Closed-walk bounds for the Γ-matrix Kitaev model on a modulated square lattice, K = (2, 3, 1)

Spins 3/2, each with five anticommuting Hermitian matrices Γ that square to 1, sit on an infinite square lattice with a periodic pattern of couplings. Its 2D cell has eight sites (A1, A2, B1 to B4, C1, C2), and B1(0,−1) is B1 shifted by (0,−1) cells. Each cell's 16 bonds form three symmetry classes:
class 1, K₁ = 2: A1–B3, A1–B4, A2–B1(0,−1), A2–B2 (making three-site paths)
class 2, K₂ = 3: B1–C1, B1–C2, B2–C1, B2–C2(1,−1), B3–C1, B3–C2(0,−1), B4–C1(−1,0), B4–C2 (making a connected net)
class 3, K₃ = 1: A1–B1, A1–B2(−1,0), A2–B3, A2–B4(1,−1) (making three-site paths)
A site uses a different Γ for each of its bonds in H = Σ K ΓᵢΓⱼ. Bound the ground-state energy per site, e, without assuming a flux sector.

Bounds are rounded outwards (lower ones down, upper ones up), and any percentage after “over” down. Gaps come from the printed bounds.

Kitaev's mapping turns H into free Majorana fermions with conserved bond signs uᵢⱼ = −uⱼᵢ = ±1. For the best signs, e = −⟨|ε|⟩/2, averaged over the eigenvalues ε of Mᵢⱼ = iKuᵢⱼ. Row sums show |ε| ≤ 12. The moments μₙ = ⟨εⁿ⟩ count closed walks, and odd loops cancel against their reverses. Let w₁, w₂, w₃, w₄ be the mean product of iu around these loops, from −1 (π flux) to 1:
w₁: A1–B1–C1–B3, eight squares a cell
w₂: A1–B3–C1–B1–C2–B4, four hexagons a cell
w₃: A1–B1–C1–B3–C2(0,−1)–B2(−1,0), four hexagons a cell
w₄: A1–B1–C1–B2–A2–B3, eight hexagons a cell
With ΣK² = 10 at A1, 23 at B1 and 36 at C1,
  μ₂ = 23
  μ₄ = 1048 + 144w₁
  μ₆ = 56846 + 14904w₁ + 1944w₂ + 486w₃ + 432w₄
  μ₈ = 3323554 + 1263456w₁ + 279936w₂ + 75816w₃ + 61056w₄ + 100036v
where −1 ≤ v ≤ 1 averages the 72 further loops a cell that 8 steps can trace.

Cauchy–Schwarz gives e ≥ −√μ₂/2 ≥ −2.3980. An even polynomial that touches t = |ε| from above at 3 and 7 uses more:
  53361 + 9223t² − 137t⁴ + t⁶ − 42000t = (t − 3)²(t − 7)²(121 + 20t + t²) ≥ 0.
Averaging gives 42000⟨|ε|⟩ ≤ 178760 − 4824w₁ + 1944w₂ + 486w₃ + 432w₄, which is at most 186446, at w₁ = −1, w₂ = 1, w₃ = 1 and w₄ = 1. So e ≥ −93223/42000 > −2.2196.

For a trial sector, take u = 1 along each bond as listed, but −1 on A1–B3, A2–B2, B1–C2 and B4–C1(−1,0), repeated in every cell. Then w₁ = −1, w₂ = 1, w₃ = 1 and w₄ = 1, and this sector has μ₄ = 904 and μ₆ = 44804. Hölder's inequality gives e ≤ −√(μ₂³/μ₄)/2 ≤ −1.8343, and polynomials under |ε| of degree 8, 12 and 60 give −2.0670, −2.1362 and −2.1759. An uncertified band sum is −2.1767.

Any even polynomial above |ε| on [0, 12] bounds e from below once every loop is given its worst flux. A linear program picks one of each degree, and Sturm's theorem checks it. The last two columns describe the uncertified optimum, and like the gap they use the loop relations.
degree | loop types | e ≥ | with loop relations | relative gap to −2.1759 | touches at t | w₁, w₂, w₃, w₄
2 | 0 | −2.3980 | −2.3980 | 10% | 4.8 | –
4 | 1 | −2.3247 | −2.3247 | 6.8% | 4.5, 12.0 | −1
6 | 4 | −2.2161 | −2.2161 | 1.8% | 3.3, 7.3 | −1, 1, 1, 1
8 | 16 | −2.2149 | −2.2090 | 1.5% | 3.1, 7.1, 12.0 | −1, 1, 1, 1
10 | 60 | −2.2137 | −2.1920 | 0.74% | 2.7, 5.7, 8.0 | −1, 1, 1, 1
12 | 278 | −2.2137 | −2.1904 | 0.67% | 2.6, 5.5, 7.9, 12.0 | −1, 1, 1, 1
The 13940 loop relations at degree 12 are among the linear inequalities that follow when two loops' signs fix that of a third.

The best lower bound is the table's entry for degree 12 with loop relations, from a separate polynomial that isn't printed. So −2.1904 ≤ e ≤ −2.1759. At degree 12 with the loop relations, w₁ ≥ −0.83 would force e ≥ −2.1757, so over 91% of those squares have π flux; and w₂ ≤ 0.75 would force e ≥ −2.1754, so over 87% of those hexagons have zero flux; and w₃ ≤ 0.69 would force e ≥ −2.1758, so over 84% of those hexagons have zero flux. Only w₁, w₂ and w₃ were tested in this way.